A few dressed operators in place of all of T1 and T2: four empty orbitals and three lone pairs of BeAl⁻ at 3.75 Å

BeAl⁻, with its nuclei 3.75 Å apart along z. We keep 6 electrons in 7 localized RHF/cc-pVTZ orbitals, and freeze the other 12. Filled in the mean field: 1 = s(Al), 2 = s(Be), 3 = px(Al). Empty: 4 = py(Be), 5 = px(Be), 6 = pz(Be), 7 = pz(Al).

H = Σ h_pq E_pq + ½ Σ (pq|rs)(E_pq E_rs − δ_qr E_ps), where E_pq = a_p†a_q + b_p†b_q, and a and b annihilate up and down electrons. Our bounds are for this finite model, defined by these rounded integrals, with h_pq = h_qp, (pq|rs) = (qp|rs) = (rs|pq) and all others zero. Repulsion integrals under 3 were replaced by their mean field. All energies are in millihartree.
h11 = −1282, h22 = −1059, h33 = −961, h44 = −922, h55 = −927, h66 = −955, h77 = −1056, h12 = −24, h16 = 17, h17 = 70, h26 = −97, h27 = 22, h35 = 25, h67 = 35
(11|11) = 335, (11|22) = 136, (11|33) = 254, (11|44) = 135, (11|55) = 156, (11|66) = 150, (11|77) = 313, (22|22) = 333, (22|33) = 147, (22|44) = 335, (22|55) = 312, (22|66) = 338, (22|77) = 147, (33|33) = 227, (33|44) = 146, (33|55) = 164, (33|66) = 156, (33|77) = 237, (44|44) = 365, (44|55) = 304, (44|66) = 330, (44|77) = 146, (55|55) = 318, (55|66) = 309, (55|77) = 162, (66|66) = 373, (66|77) = 163, (77|77) = 318
(13|13) = 47, (15|15) = 9, (16|16) = 5, (17|17) = 68, (23|23) = 7, (24|24) = 72, (25|25) = 63, (26|26) = 72, (27|27) = 6, (35|35) = 31, (36|36) = 3, (37|37) = 14, (45|45) = 17, (46|46) = 20, (56|56) = 18, (57|57) = 4
(11|16) = −22, (11|26) = 26, (11|27) = −18, (11|35) = −49, (11|67) = 4, (22|16) = 16, (22|17) = −28, (22|27) = 25, (22|35) = 52, (22|67) = 3, (33|12) = 3, (33|16) = −11, (33|17) = −9, (33|26) = 22, (33|27) = −9, (33|35) = −31, (44|16) = 15, (44|17) = −27, (44|26) = 6, (44|27) = 26, (44|35) = 50, (44|67) = 5, (55|16) = 11, (55|17) = −23, (55|26) = 7, (55|27) = 22, (55|35) = 47, (55|67) = 5, (66|12) = 3, (66|16) = 17, (66|17) = −33, (66|26) = 12, (66|27) = 22, (66|35) = 48, (66|67) = 5, (77|12) = 4, (77|16) = −16, (77|17) = −4, (77|26) = 30, (77|27) = −18, (77|35) = −38, (77|67) = 4
(12|17) = −7, (12|26) = 7, (13|15) = −20, (13|23) = 3, (13|25) = 6, (13|36) = −3, (13|37) = −3, (13|56) = 5, (15|25) = −3, (16|27) = 3, (16|35) = 10, (17|26) = −10, (17|35) = −8, (17|67) = −3, (23|25) = 19, (23|57) = 3, (24|46) = 5, (24|47) = 10, (25|36) = 4, (25|56) = 3, (25|57) = 10, (26|27) = −3, (26|35) = −3, (26|67) = 5, (27|35) = 10, (34|45) = 5, (36|56) = 5, (37|57) = −5

Can we bound the energy E of the lowest singlet to within 5 with a few well-chosen sums of cubic operators? The variational 2-RDM (two-electron reduced density matrix) lower bound, or bootstrap, is a semidefinite program. Its unknowns are the one- and two-body moments (expectation values), and it minimizes ⟨H⟩ under conditions that the true state meets. The moments that it finds, the minimizer, need not be those of any state. They can be taken real, and averaged over spin rotations and the changes of orbitals' signs that leave H unchanged. We start with the sum rules ⟨N⟩ = 6, ⟨E_pq N⟩ = 6⟨E_pq⟩ and ⟨S²⟩ = 0, and with ⟨O†O⟩ ≥ 0 for every O that removes two electrons (the P condition), adds two (Q) or moves one (G). The three-index conditions T1 and T2 are large, so we impose them only on a few chosen operators, such as eigenvectors of their matrices at the current minimizer. Each can give a separate inequality, or a row of a small matrix, which covers their combinations too. At each step we try further conditions, shortlist them by their results, and from that list keep the cheapest that meets the target, or else the cheapest that gains at least three quarters as much as the best.

For orbital 1, say, α1 = a1†a1, β1 = b1†b1, α1′ = 1 − α1, n1 = E11, m1 = 2 − n1, S1 is its spin, and z1 and d1 project on zero and double occupation. A configuration lists the number of electrons in each orbital. The upper bound comes from a truncated configuration-interaction (CI) trial state, here CISD (up to two electrons moved from 2220000), at −3720.63. Its main configurations, with their weights rounded down, are 2220000 87.4%, 2022000 2.8%, 2020020 2.6%, 2020200 1.7%, 2110101 1.4%, 0220002 1.3%. We build several such states with the help of full CI, which is affordable here, and pick one with a small error. Full CI also guides the search, by showing how much is left to gain. Numbers are computed in floating point unless they are called proved. Proved bounds are rounded outwards. Unproved energies and gains can be off by 1 in their last digit, as we round them so that they add up. Working uses the printed numbers, an expectation value given without working uses the unrounded moments, and a 0 may be a small number rounded.

Step 1. P, Q and G give −3747.22, which leaves a gap of 26.59. We show a few of the moments, rounded, in units of 10⁻³. We mostly pick ones that differ a lot from the trial state's, or that a test below depends on.
moment | meaning | trial state | minimizer
m3 | holes in px(Al) | 46 | 576
n7 | electrons in pz(Al) | 58 | 338
z2 | s(Be) empty | 74 | 114
S3·S6 | spin correlation of px(Al) and pz(Be) | 0 | −124
E53 | an electron from px(Al) to px(Be) | 89 | 103
E76 | an electron from pz(Be) to pz(Al) | −20 | −220
E52E23 | electrons from s(Be) to px(Be) and from px(Al) to s(Be) | 2 | −39
Against the trial state, the minimizer changes the terms of H that move no electrons by +39.1. Among the others, it saves most on moving an electron from pz(Be) to pz(Al) (−21.5), then an electron from px(Al) to px(Be) (−15.8), then a pair from s(Be) to px(Be) (−7.2).
With K = n4 + n5 + n6 + n7 electrons excited, ⟨K(K − 1)⟩/⟨K⟩ would be 1 for double excitations alone. It is 0.97 in the trial state and 1.52 in the minimizer, whose excitations come in larger bunches.

Erdahl's T1 condition is ⟨O†O + OO†⟩ ≥ 0 for any sum O of products of three annihilators. The three-body terms cancel. T2 is like T1, but for products of a creator followed by two annihilators.
We count one eigenvector for each spin multiplet, and mark the quartets with a star. T1's lowest eigenvalues are −45, −36, −25, −24, −23, −22, −21, −16, −14, −13*, −12. T2's lowest eigenvalues are −65, −57, −53, −53*, −50, −50, −43, −40, −37, −37, −35*. The lowest eigenvector of T2 begins 0.58 a2†b3a3 − 0.28 a2†b6a2 + 0.26 a2†a6b2 − 0.20 a2†b2a2 − 0.20 a2†a7b2. These terms carry 56% of its weight, and on their own give ⟨O†O + OO†⟩ = 99, so the small terms are what makes it negative.

To find the numbered tests, we scan thousands of simple three-index inequalities at the minimizer, and pick a few that it breaks, favouring short ones with a large estimated gain.

(1) This tests the amplitude for moving an electron from px(Al) to px(Be) with the T2 operators u = b2†a2a3, v = b2†a2a5 and w = b5†a3a5, writing (u,v) for ⟨u†v + vu†⟩.
(u,u) = ⟨α2β2′α3 + α2′β2α3′⟩ = ⟨β2′ − α2′β2′ + α2′α3′ − β2′α3′⟩ = 125 − 114 + 76 − 96 = −9, which is already impossible
(v,v) = ⟨α2β2′α5 + α2′β2α5′⟩ = ⟨α2′ − α2′β2′ − α2′α5 + β2′α5⟩ = 125 − 114 − 59 + 66 = 18
(w,w) = ⟨α3α5β5′ + α3′α5′β5⟩ = ⟨α5 − α3′α5 + α3′β5 − α5β5⟩ = 83 − 79 + 47 − 62 = −11, which is already impossible
(u,v) = ⟨−a5†a3α2′ + a5†a3β2′⟩ = −(−7) + 5 = 12
(u,w) = ⟨a2†b5†b2a5⟩ = −7
(v,w) = ⟨−a2†b5†b2a3⟩ = 12
For O = u − v + w, (O,O) = −9 + 18 + (−11) − 2(12) + 2(−7) − 2(12) = −64, which is impossible. The trial state gives 13.7. Mixing in 64/77.7 ≈ 82% of the trial state would repair it, so alone it can close at most that much of the gap.

T2′ extends T2 by letting each of its two squares add its own single annihilators, on any of the same orbitals, to O. Three sets in braces give the orbitals for each of O's three factors. Eigenvectors halfway to the trial state are taken at the mean of its moments and the minimizer's. Hastings's perturbative operators are [T, a_p] for empty p and [T†, a_p] for filled p, where T = ½ Σ (pi|qj) E_pi E_qj/(ε_i + ε_j − ε_p − ε_q), over filled i, j and empty p, q, has the double excitations of first-order perturbation theory, and ε is the diagonal of the Fock matrix.
A condition's cost is its number of Lagrange multipliers: one for an equation or inequality, and r(r + 1)/2 for each spin block with r rows, which makes 3724 for P, Q and G. Its gain is the rise in the bound when we add it and solve again.
To search for good orbitals for a type of condition, we estimate the gains of many choices, solve with up to three of the most promising, and list the best. Other candidates may just take the orbitals of a numbered test. In all we solve with 14 conditions, and list 12.
condition | cost | gain
(1) alone | 1 | 0.76
9 lowest T1 eigenvectors as separate inequalities | 9 | 2.40
9 lowest T2 eigenvectors as separate inequalities | 9 | 2.50
9 lowest T2 eigenvectors halfway to the trial state as one matrix | 27 | 4.55
9 lowest T1 eigenvectors halfway to the trial state as one matrix | 31 | 2.75
9 lowest T2 eigenvectors as one matrix | 37 | 3.71
9 lowest T1 eigenvectors as one matrix | 45 | 2.82
18 lowest T2 eigenvectors as one matrix | 115 | 4.38
18 lowest T1 eigenvectors as one matrix | 126 | 3.82
T1 on {1}{3,5,6}{5,6,7} | 126 | 0.80
T2′ on the commutators [H, a_p] | 231 | 0.83
T2′ on the perturbative operators | 231 | 0.33
We keep the 9 lowest T2 eigenvectors halfway to the trial state as one matrix, and the gap falls to 22.04.

Step 2.
moment | meaning | trial state | minimizer
d4 | py(Be) doubly occupied | 29 | 40
m3 | holes in px(Al) | 46 | 739
n7 | electrons in pz(Al) | 58 | 430
S3·S4 | spin correlation of px(Al) and py(Be) | 0 | −49
E76 | an electron from pz(Be) to pz(Al) | −20 | −277

T1's lowest eigenvalues are −22, −17, −16, −15, −15, −13, −12*, −10*, −10, −9.8, −8.7. T2's lowest eigenvalues are −37, −32, −30, −30, −30, −29*, −27, −27, −26, −24*, −23. The lowest eigenvector of T2 begins 0.32 a6†b7a3 − 0.27 a3†b3a3 + 0.26 b7†b7b3 + 0.24 a5†b7a7 − 0.22 a3†b6a2. These terms carry 35% of its weight, and on their own give ⟨O†O + OO†⟩ = 68.

(2) This tests a diagonal element of T2 on px(Al) and py(Be), with u = b4†a3a4.
(u,u) = ⟨α3α4β4′ + α3′α4′β4⟩ = ⟨α4 − α3′α4 + α3′β4 − α4β4⟩ = 56 − 38 + 6 − 40 = −16, which is impossible. The trial state gives 0.

condition | cost | gain
lowest T1 eigenvector | 1 | 0.29
lowest T2 eigenvector | 1 | 0.43
(2) alone | 1 | 0.35
9 lowest T1 eigenvectors as separate inequalities | 9 | 1.18
9 lowest T2 eigenvectors as separate inequalities | 9 | 1.07
18 lowest T1 eigenvectors as separate inequalities | 18 | 1.30
9 lowest T1 eigenvectors as one matrix | 31 | 1.50
9 lowest T2 eigenvectors as one matrix | 37 | 1.77
9 lowest T2 eigenvectors in one matrix with those kept | 115 | 2.74
T1 on {1}{1,3,7}{2,3,5,6} | 218 | 0.87
We keep the 9 lowest T2 eigenvectors in one matrix with those kept, and the gap falls to 19.30.

Step 3. The unit is now 10⁻⁴.
moment | meaning | trial state | minimizer
m3 | holes in px(Al) | 464 | 7017
n7 | electrons in pz(Al) | 576 | 4069
m1n6 | holes in s(Al) times electrons in pz(Be) | 21 | 469
S6·S7 | spin correlation of pz(Be) and pz(Al) | −16 | −616
E76 | an electron from pz(Be) to pz(Al) | −195 | −2493
⟨K(K − 1)⟩/⟨K⟩ is 1.14, against 0.97 in the trial state.

T1's lowest eigenvalues are −195, −129, −128, −103, −96*, −91, −89, −89*, −80, −58, −56. T2's lowest eigenvalues are −295, −264, −250*, −243, −225, −216*, −208*, −197, −196, −193, −183*. The lowest eigenvector of T2 begins 0.59 a2†b2a2 + 0.27 a2†a6b2 + 0.23 a2†b3a3 + 0.22 b3†b3b2 − 0.21 a2†b6a2. These terms carry 57% of its weight, and on their own give ⟨O†O + OO†⟩ = 2139.

(3) This tests the amplitude for moving an electron from s(Be) to pz(Be) with the T1 operators u = a1a6a7 and v = a1a2a7.
(u,u) = ⟨α1α6α7 + α1′α6′α7′⟩ = ⟨α1′ − α1′α6 − α1′α7 + α6α7⟩ = 217 − 130 − 202 + 55 = −60, which is already impossible
(v,v) = ⟨α1α2α7 + α1′α2′α7′⟩ = ⟨α7 + α1′α2′ − α1′α7 − α2′α7⟩ = 2034 + 134 − 202 − 570 = 1396
(u,v) = ⟨−a6†a2α1′ + a6†a2α7⟩ = −(−1) + (−174) = −173
For O = 8u + v, (O,O) = 64(−60) + 1396 + 16(−173) = −5212, which is impossible. The trial state gives 202.

We solve with 13 conditions, and list 11.
condition | cost | gain
lowest T1 eigenvector | 1 | 0.20
lowest T2 eigenvector | 1 | 0.50
(3) alone | 1 | 0.33
9 lowest T1 eigenvectors as separate inequalities | 9 | 0.86
9 lowest T2 eigenvectors as separate inequalities | 9 | 1.01
7 lowest T1 eigenvectors halfway to the trial state as one matrix | 18 | 0.79
9 lowest T2 eigenvectors as one matrix | 27 | 1.15
9 lowest T1 eigenvectors as one matrix | 31 | 0.95
T2 on {1,2,6,7}†{1}{6,7} | 172 | 0.32
T2′ on the commutators [H, a_p] | 231 | 0.03
9 lowest T2 eigenvectors in one matrix with those kept | 238 | 2.13
We keep the 9 lowest T2 eigenvectors in one matrix with those kept, and the gap falls to 17.17.

Step 4. The unit is now 10⁻³.
moment | meaning | trial state | minimizer
m3 | holes in px(Al) | 46 | 622
n7 | electrons in pz(Al) | 58 | 406
m1n6 | holes in s(Al) times electrons in pz(Be) | 2 | 38
S6·S7 | spin correlation of pz(Be) and pz(Al) | −2 | −49
E76 | an electron from pz(Be) to pz(Al) | −20 | −210
Against the trial state, the minimizer changes the terms of H that move no electrons by +33.5. Among the others, it saves most on moving an electron from pz(Be) to pz(Al) (−20.2), then an electron from px(Al) to px(Be) (−15.0).

T1's lowest eigenvalues are −15, −10, −8.4, −7.2*, −6.6, −5.6, −5.1, −5.0*, −4.0, −2.5, −2.1. T2's lowest eigenvalues are −19, −16*, −16, −16, −15, −14, −14, −13*, −13*, −12, −11. The lowest eigenvector of T2 begins 0.28 a1†a3b1 + 0.24 b2†b5b2 + 0.23 a3†a5b3 + 0.23 a3†b3a3 + 0.22 b1†b3b1. These terms carry 29% of its weight, and on their own give ⟨O†O + OO†⟩ = 203.

(4) This tests a diagonal element of T1 on s(Al), pz(Be) and pz(Al), with u = a1a6a7.
(u,u) = ⟨α1α6α7 + α1′α6′α7′⟩ = ⟨α1′ − α1′α6 − α1′α7 + α6α7⟩ = 21 − 10 − 20 + 4 = −5, which is impossible. The trial state gives 0.2.

We solve with 11 conditions, and list 10.
condition | cost | gain
lowest T1 eigenvector | 1 | 0.11
(4) alone | 1 | 0.10
9 lowest T1 eigenvectors as separate inequalities | 9 | 0.70
9 lowest T2 eigenvectors as separate inequalities | 9 | 0.61
9 lowest T2 eigenvectors halfway to the trial state as one matrix | 25 | 1.11
9 lowest T2 eigenvectors as one matrix | 27 | 0.66
9 lowest T1 eigenvectors as one matrix | 31 | 0.72
15 lowest T1 eigenvectors as one matrix | 76 | 0.81
T1 on {1,3}{5,7}{2,6,7} | 308 | 0.22
9 lowest T2 eigenvectors in one matrix with those kept | 406 | 1.46
We keep the 9 lowest T2 eigenvectors halfway to the trial state as one matrix, and the gap falls to 16.06.

Step 5.
moment | meaning | trial state | minimizer
m3 | holes in px(Al) | 46 | 532
n7 | electrons in pz(Al) | 58 | 305
m1n7 | holes in s(Al) times electrons in pz(Al) | 56 | 77
S6·S7 | spin correlation of pz(Be) and pz(Al) | −2 | −43
E53 | an electron from px(Al) to px(Be) | 89 | 66

T1's lowest eigenvalues are −18, −8.0, −7.9, −6.5, −5.7*, −4.6*, −3.8, −3.6*, −3.4, −1.3. T2's lowest eigenvalues are −15*, −15*, −14, −13, −11, −11*, −11, −9.7, −9.3*, −8.7, −8.3. The lowest eigenvector of T1 begins 0.72 b7b3a3 − 0.32 b7b6a1 + 0.30 b5b3a2 + 0.22 b7a5b3 + 0.20 b7a6b1. These terms carry 80% of its weight, and on their own give ⟨O†O + OO†⟩ = 2.

(5) This tests the amplitude for moving an electron from s(Be) to pz(Be) with the T1 operators u = a1a6a7, v = a1a2a7 and w = a3a5a7.
(u,u) = ⟨α1α6α7 + α1′α6′α7′⟩ = ⟨α1′ − α1′α6 − α1′α7 + α6α7⟩ = 20 − 6 − 20 + 4 = −2, which is already impossible
(v,v) = ⟨α1α2α7 + α1′α2′α7′⟩ = ⟨α7 + α1′α2′ − α1′α7 − α2′α7⟩ = 153 + 7 − 20 − 40 = 100
(w,w) = ⟨α3α5α7 + α3′α5′α7′⟩ = ⟨α3′ − α3′α5 − α3′α7 + α5α7⟩ = 266 − 80 − 125 + 28 = 89
(u,v) = ⟨−a6†a2α1′ + a6†a2α7⟩ = −0 + (−15) = −15
(u,w) = ⟨a1†a6†a5a3⟩ = −8
(v,w) = ⟨a3†a5†a2a1⟩ = −6
For O = 8u + v + w, (O,O) = 64(−2) + 100 + 89 + 16(−15) + 16(−8) + 2(−6) = −319, which is impossible. The trial state gives 21.4.

We solve with 12 conditions, and list 10.
condition | cost | gain
lowest T1 eigenvector | 1 | 0.12
(5) with any coefficients | 6 | 0.10
9 lowest T1 eigenvectors as separate inequalities | 9 | 0.38
9 lowest T2 eigenvectors as separate inequalities | 9 | 0.36
7 lowest T1 eigenvectors halfway to the trial state as one matrix | 16 | 0.27
9 lowest T2 eigenvectors as one matrix | 25 | 0.40
9 lowest T1 eigenvectors as one matrix | 27 | 0.40
18 lowest T2 eigenvectors as one matrix | 94 | 0.66
T1 on {1}{5,7}{2,3,6,7} | 148 | 0.09
9 lowest T2 eigenvectors in one matrix with those kept | 585 | 2.02
We keep the 9 lowest T2 eigenvectors in one matrix with those kept, and the gap falls to 14.04.

Step 6. The unit is now 10⁻⁴.
moment | meaning | trial state | minimizer
m3 | holes in px(Al) | 464 | 6610
m1n6 | holes in s(Al) times electrons in pz(Be) | 21 | 250
S3·S7 | spin correlation of px(Al) and pz(Al) | 31 | −1672
S6·S7 | spin correlation of pz(Be) and pz(Al) | −16 | −268
E76 | an electron from pz(Be) to pz(Al) | −195 | −2289

T1's lowest eigenvalues are −79, −58, −54*, −49, −31*, −22, −13, −8.2. T2's lowest eigenvalues are −119, −112, −104*, −84, −80, −79, −78*, −76, −74*, −64, −62. The lowest eigenvector of T2 begins 0.34 a7†b7a7 − 0.28 b2†b7b2 − 0.28 a2†b2a2 − 0.24 a2†a7b2 − 0.22 b5†b7b3. These terms carry 38% of its weight, and on their own give ⟨O†O + OO†⟩ = 1422.

(6) This tests the amplitude for moving an electron from s(Be) to pz(Al) with the T1 operators u = a1a6a7 and v = a1a2a6.
(u,u) = ⟨α1α6α7 + α1′α6′α7′⟩ = ⟨α1′ − α1′α6 − α1′α7 + α6α7⟩ = 190 − 75 − 177 + 59 = −3, which is already impossible
(v,v) = ⟨α1α2α6 + α1′α2′α6′⟩ = ⟨α6 + α1′α2′ − α1′α6 − α2′α6⟩ = 1284 + 91 − 75 − 382 = 918
(u,v) = ⟨a7†a2α1′ − a7†a2α6⟩ = 24 − (−180) = 204
For O = 5u − v, (O,O) = 25(−3) + 918 − 10(204) = −1197, which is impossible. The trial state gives 63.

We solve with 10 conditions, and list 9.
condition | cost | gain
lowest T2 eigenvector | 1 | 0.19
(6) alone | 1 | 0.07
3 lowest T1 eigenvectors halfway to the trial state as one matrix | 4 | 0.14
8 lowest T1 eigenvectors as separate inequalities | 8 | 0.18
9 lowest T2 eigenvectors as separate inequalities | 9 | 0.35
8 lowest T1 eigenvectors as one matrix | 24 | 0.20
9 lowest T2 eigenvectors as one matrix | 27 | 0.40
T1 on {1,2}{1,6}{6,7} | 88 | 0.07
9 lowest T2 eigenvectors in one matrix with those kept | 837 | 1.26
We keep the 9 lowest T2 eigenvectors in one matrix with those kept, and the gap falls to 12.78.

We stop here, at our limit of six steps.

These six additions cost 1827, and fall short of the target. Leaving out each addition in turn would lose 0.00, 0.00, 0.00, 0.00, 0.00 and 1.26. For comparison, P, Q and G would leave 20.61 with all of T1 at a cost of 6958, or 7.90 with all of T2′ at a cost of 74781.

For the conditions that we kept, the Lagrange multipliers write H as a constant plus terms with nonnegative expectation values (a sum-of-squares certificate, too long to print). Rounding them and the trial state, checking in exact arithmetic and rounding the result outwards proves −3733.41 ≤ E ≤ −3720.62.
Evaluating the certificate in the trial state shows where the remaining gap is, rounded so as to add up: 1.61 in P, 1.66 in Q, 4.53 in G, 0.17 in step 5's addition and 4.81 in step 6's addition. The other conditions have under 0.01 each. Full CI gives −3723.81, so 3.18 of the gap is the trial state's own error.